Temple's bound with a proved gap for 1,5-naphthyridine in the Hubbard model

The molecule is C₈H₆N₂, with the SMILES c1cnc2cccnc2c1. Its 10 heavy atoms, numbered in that order, have one π orbital each, and the 11 bonds are 1–2–…–10, 1–10 and 4–9. The Hamiltonian is H = −t Σ hᵢⱼ + Σ εᵢnᵢ + U Σ nᵢ↑nᵢ↓, where hᵢⱼ = Σσ (c†ᵢσ cⱼσ + h.c.) hops along a bond. Here t = 1 and U = 0.5, so energies are in units of t. The site energy εᵢ is −0.5 on nitrogens 3 and 8, and 0 elsewhere.

With 10 π electrons and total spin 0, this finite lattice model has 19,404 multiplets, with energies E₀ ≤ E₁ ≤ …. We bound E₀ from both sides, using only products of the Hamiltonian with vectors.

Bounds are rounded outwards: lower ones (including Temple's ρ) down, and upper ones (the mean energies) up. Differences and percentages come from the printed numbers.

Temple's inequality says that a state with mean energy m and variance σ² gives E₀ ≥ m − σ²/(ρ − m), provided that m < ρ ≤ E₁. It follows from ⟨(H − E₀)(H − ρ)⟩ ≥ 0. A Ritz value for E₁ is an upper bound, so it can't serve as ρ. But the repulsion is positive, so no level Eⱼ falls as U grows, with the site energies held fixed, and at U = 0 all are known. The Hückel levels are −2.4105, −1.7458, −1.4300, −1, −0.8072, 0.4499, 1, 1.1406, 1.5771 and 2.2259. Listing their occupations from the lowest up, the free singlets begin:

level | occupations | energy
E₀ | 22222 | −14.7870
E₁ | 222211 | −13.5299
E₂ | 222121 | −13.3371
E₃ | 2222101 | −12.9798
E₄ | 221221 | −12.9071
E₅ | 22221001 | −12.8392

The free E₁ gives ρ = −13.530, but at U = 0.5 the best trial state has m = −13.564347, which leaves little room. So start from E₃ ≥ −12.980 and raise U in steps, with the start and the steps planned from the numerical low spectrum up to the final U. Eⱼ ≥ x means that at most j levels lie below x, so finding i of them in a window under x leaves at most j − i below the window, there and at all larger U. Residuals verify each value to 10⁻⁴ (0.07 s in all, without the planning).

U | known | eigenvalues found below that | conclusion
0.1 | E₃ ≥ −12.980 | −13.0772 | E₂ ≥ −13.078
0.15 | E₂ ≥ −13.078 | −13.1347 | E₁ ≥ −13.135

So ρ = −13.135 is valid at U = 0.5, whereas such a chain from E₂ is estimated to end near −13.40. The trial states are Lanczos vectors grown from the free ground singlet, which has Σ⟨nᵢ↑nᵢ↓⟩ = 2×0.246 + 2×0.202 + 2×0.363 + 2×0.230 + 2×0.223 = 2.528, and so m ≈ −14.7870 + 0.5×2.528. The tridiagonal matrix begins with −13.52, −7.96, −7.26, −4.81, −4.59 on its diagonal and 0.46, 1.55, 2.87, 3.76 beside it. Lehmann's bound is Temple's for the vector of the same Krylov space that makes it highest. Widths are shares of the 0.0423 that m gains in all.

Lanczos steps | m ≥ E₀ | σ² | ρ − m | Temple | width | Lehmann | width
0 | −13.522 | 0.214 | 0.387 | −14.08 | 1319% | −14.08 | 1319%
1 | −13.5608 | 0.0162 | 0.4258 | −13.599 | 90% | −13.597 | 86%
2 | −13.5636 | 0.00384 | 0.4286 | −13.5726 | 21% | −13.5707 | 17%
3 | −13.5641 | 0.00101 | 0.4291 | −13.5665 | 5.7% | −13.5659 | 4.3%
4 | −13.56429 | 0.000341 | 0.42929 | −13.56509 | 1.9% | −13.56483 | 1.3%
6 | −13.5643439 | 0.0000302 | 0.4293439 | −13.564415 | 0.17% | −13.564394 | 0.12%
8 | −13.564347 | 0.0000031 | 0.429347 | −13.564355 | 0.019% | −13.564353 | 0.014%

Taking E₀ ≈ −13.564347, after one step the upper bound is off by 0.0035 and Temple's by 0.035. The inequality allows the admixed states to sit at ρ, 0.429 above E₀, while their typical excitation energy σ²/(m − E₀) is 0.0162/0.0035 ≈ 4.6. The numerical E₁ ≈ −12.241 in place of ρ would narrow Temple's last bracket by a factor of 3.08. Temple's last bound is −13.564355, and Lehmann's best gives −13.564353 ≤ E₀ ≤ −13.564347. This singlet is nondegenerate, with the next at least 0.429347 higher.